Temple and Schur bounds for Mn₄ as a square with coupled diagonals

All 4 sites are Mn²⁺ (s = 5/2). H = Σ J Sᵢ·Sⱼ over 6 bonds (model values, cm⁻¹):
J = 7 on 1–2
J = 6 on 2–3, 3–4
J = 5 on 1–4
J = 2 on 1–3, 2–4
Bound E(S), the lowest energy of total spin S, and find the ground state's spin.

Bounds are rounded outwards (lower ones down, upper ones up), and the squared elements w and the terms of Schur's sum are rounded up. Errors and differences come from the printed numbers.

With S(…) summing spins, H is H₀ = 2 S₁·S₃ + 2 S₂·S₄ + 6 S(1,3)·S(2,4) plus V = S₁·S₂ − S₁·S₄. If S(1,3) and S(2,4) have spins a and b, H₀ has Kambe's levels ε = −2 a(a+1) − 2 b(b+1) + 3 S(S+1) − 35. Piece by piece,
  S₁·S₂ ≥ −(5/2)×(5/2 + 1) = −8.75
  −S₁·S₄ ≥ −(5/2)×(5/2) = −6.25
So V ≥ −8.75 − 6.25 = −15.

By Weyl, a sector's nth level is at least its nth ε − 15; ρ is this bound for n = 2. Its first Kambe state has ⟨H⟩ = η ≥ E, where each bond of V adds J × projection factors × the dot product of the groups it joins. V's squared elements w to other states follow from 6j symbols, and only nonzero ones are listed. Temple gives E ≥ η − Σw/(ρ − η) if η < ρ. The Schur complement gives E ≥ L if L < ρ and Σ w/(ε − 15 − L) ≤ η − L.

S = 0, 6 multiplets: (a, b) = (5, 5) at ε = −155, (4, 4) at −115, (3, 3) at −83, (2, 2) at −59, …
  η = −155 + 1×(1/2)×(1/2)×(−30) − 1×(1/2)×(1/2)×(−30) = −155, and ρ = −130.
  To (4, 4) at −115: w = (1 + 1)²×275/144 < 7.63889
  Temple: E ≥ −155 − 7.63889/25 ≥ −155.306.
  Schur: L = −155.302 works, as 7.63889/25.302 ≤ 0.301909 ≤ 0.302.

S = 1, 15 multiplets: (a, b) = (5, 5) at ε = −149, (4, 5) at −129, (5, 4) at −129, (4, 4) at −109, …
  η = −149 + 1×(1/2)×(1/2)×(−29) − 1×(1/2)×(1/2)×(−29) = −149, and ρ = −144.
  To (5, 4) at −129: w = (1 + 1)²×3/8 = 1.5
  To (4, 4) at −109: w = (1 + 1)²×11/6 < 7.334
  Temple: E ≥ −149 − 8.834/5 ≥ −150.767.
  Schur: L = −149.557 works, as 1.5/5.557 + 7.334/25.557 ≤ 0.27 + 0.287 = 0.557 ≤ 0.557.

S = 2, 21 multiplets: (a, b) = (5, 5) at ε = −137, (4, 5) at −117, (5, 4) at −117, (3, 5) at −101, …
  η = −137 + 1×(1/2)×(1/2)×(−27) − 1×(1/2)×(1/2)×(−27) = −137, and ρ = −132.
  To (5, 4) at −117: w = (1 + 1)²×13/12 < 4.334
  To (4, 4) at −97: w = (1 + 1)²×91/54 < 6.741
  Temple: E ≥ −137 − 11.075/5 ≥ −139.215.
  Schur: L = −137.984 works, as 4.334/5.984 + 6.741/25.984 ≤ 0.7243 + 0.2595 = 0.9838 ≤ 0.984.

Diagonalization certifies −155.191751 ≤ E(0) ≤ −155.191750. Errors from that upper end, relative to η − E ≈ −155 + 155.19175 = 0.19175, with Schur and Ritz keeping the lowest Kambe states exactly:
  Weyl: ≥ −170 (7723%)
  Temple: ≥ −155.306 (60%)
  1 state: ≥ −155.302 (57%), ≤ −155 (100%)
  2 states: ≥ −155.19219 (0.23%), ≤ −155.1900 (0.91%)
  3 states: ≥ −155.191754 (<0.01%), ≤ −155.191739 (<0.01%)
Second-order perturbation theory, −155 − 7.63889/40 ≈ −155.19097, is too high by 0.41% of η − E.

For other spins Weyl gives E(3) ≥ −134 from (5, 5), E(4) ≥ −110 from (5, 5), E(5) ≥ −80 from (5, 5), and no less for the rest. So S = 0 is lowest, by between −149.557 + 155.19175 = 5.63475 and −149 + 155.191751 = 6.191751 cm⁻¹.